Free energy of a spin-1/2 Heisenberg cluster on the Petersen graph

Quantum spins a, b, c, d, e, f, g, h, i, j of size 1/2 have H = ΣJ S·S′ = a·b + a·f + b·c + b·g + c·d + c·h + d·e + d·i + e·j + f·i + g·j + 2 (a·e + f·h + g·i + h·j). With ħ and Boltzmann's constant 1, bound F = −T ln Z at T = 1.

Bounds are rounded outwards (lower ones down, upper ones up), and the gaps between them come from the printed numbers.

There are 2¹⁰ = 1024 states. With X = S(S + 1) = 3/4, the means mₙ of Hⁿ over them are m₁ = 0, m₂ = ΣJ²XX′/3 = (11×(3/4)² + 4×4×(3/4)²)/3 = 81/16 and, with no triangles, m₃ = −ΣJ³XX′/6 = −(11×(3/4)² + 4×8×(3/4)²)/6 = −129/32. Exact integer traces give the next ones as 17145/256, −36975/256, 5656089/4096, −39404967/8192.

Adding angular momenta, b·(a + g) ≥ −1, 2 a·e ≥ −3/2, f·(a + i) ≥ −1, c·(b + h) ≥ −1, d·(c + e + i) ≥ −5/4, j·(e + g) ≥ −1, 2 h·(f + j) ≥ −2 and 2 g·i ≥ −3/2, so H ≥ −41/4. Parallel spins give the ceiling 19/4.

Z/1024 is the mean over the spectrum of φ(x) = exp(−x), whose derivatives alternate in sign. A Gauss, Radau or Lobatto rule replaces the spectrum by a few weighted nodes with the same first K moments. It fixes none, one or both of those two ends as nodes, and the others are the roots of an orthogonal polynomial. By Hermite's remainder it overestimates Z if it has a node at −41/4, and otherwise underestimates it.
K = 2: Radau gives (81/1762) φ(−41/4) + 0.9540 φ(81/164) ≈ 1300 + 1, so F ≥ −14.103.
   Radau gives (361/442) φ(−81/76) + (81/442) φ(19/4) ≈ 2.371 + 0.002, so F ≤ −7.795.
K = 3: Lobatto gives 0.016967 φ(−41/4) + 0.84887 φ(−381/698) + 0.13416 φ(19/4) ≈ 479.9 + 1.5 + 0.001, so F ≥ −13.109.
   Gauss, from the roots of 432x² + 344x − 2187, gives 0.41288 φ(−2.6831) + 0.5871 φ(1.887) ≈ 6.041 + 0.089, so F ≤ −8.744.
K = 4: Radau, from the roots of 317392x² − 14096x − 1475007, gives 0.004116 φ(−41/4) + 0.4933 φ(−2.134) + 0.5026 φ(2.178) ≈ 116.4 + 4.2 + 0.1, so F ≥ −11.725.
   Radau, from the roots of 73552x² + 182224x − 240567, gives 0.26741 φ(−3.4308) + 0.6749 φ(0.9533) + 0.05769 φ(19/4) ≈ 8.263 + 0.260 + 0.0005, so F ≤ −9.074.
K = 5: Lobatto, from the roots of x² + 1.64352x − 3.72592, gives 0.0016252 φ(−41/4) + 0.33695 φ(−2.9197) + 0.61641 φ(1.2761) + 0.045012 φ(19/4) ≈ 45.96 + 6.25 + 0.17 + 0.0004, so F ≥ −10.891.
   Gauss, from the roots of x³ + 1.85388x² − 11.7529x − 5.35402, gives 0.137607 φ(−4.29837) + 0.5709 φ(−0.4329) + 0.2915 φ(2.877) ≈ 10.125 + 0.880 + 0.016, so F ≤ −9.331.
K = 6: Radau, from the roots of x³ + 0.762524x² − 11.7045x − 0.282188, gives 0.0005167 φ(−41/4) + 0.18847 φ(−3.8129) + 0.57107 φ(−0.024073) + 0.2399 φ(3.074) ≈ 14.61 + 8.53 + 0.58 + 0.01, so F ≥ −10.099.
   Radau, from the roots of x³ + 4.063x² − 6.280x − 12.58, gives 0.08389 φ(−4.824) + 0.4619 φ(−1.278) + 0.4289 φ(2.040) + 0.02530 φ(19/4) ≈ 10.44 + 1.66 + 0.06 + 0.0002, so F ≤ −9.429.

Twenty traces took 0.7 s. Gaps are relative to −T ln 1024 − F, which is 2.57 at the last row's midpoint, and some odd K are skipped.
K | F ≥ | F ≤ | gap
6 | −10.099 | −9.429 | 26%
7 | −9.719 | −9.475 | 9.5%
8 | −9.570 | −9.493 | 3.0%
9 | −9.516 | −9.498 | 0.70%
10 | −9.5047 | −9.5001 | 0.18%
12 | −9.50080 | −9.50061 | 0.0074%
14 | −9.5006358 | −9.5006303 | 0.00021%
15 | −9.50063137 | −9.50063076 | 2.4×10⁻⁵%
For the lower bound at K = 6, the bond-by-bond floor −57/4 gives −11.550, and the floor −6.50 from a certified diagonalization gives −9.578.

The susceptibility has χT = tr M²e^(−H/T)/Z, with M = ΣSᶻ. The same rules bound that trace, on the spectrum weighted by M², and it is divided by the opposite bound on Z. The mean of M² over all states is ΣX/3 = 5/2, that of M²H is (2/9)ΣJXX′ = 19/8, and higher powers of H give 445/32, 3157/128, 87869/512, 666719/2048. With K = 12:
T | F ≥ | F ≤ | χT ≥ | χT ≤
4 | −28.393 | −28.392 | 1.949 | 1.950
2 | −15.221 | −15.220 | 1.501 | 1.502
1 | −9.501 | −9.500 | 0.941 | 0.943
1/2 | −7.57 | −7.47 | 0.47 | 0.83
1/4 | −8.52 | −6.78 | 0.0003 | no useful bound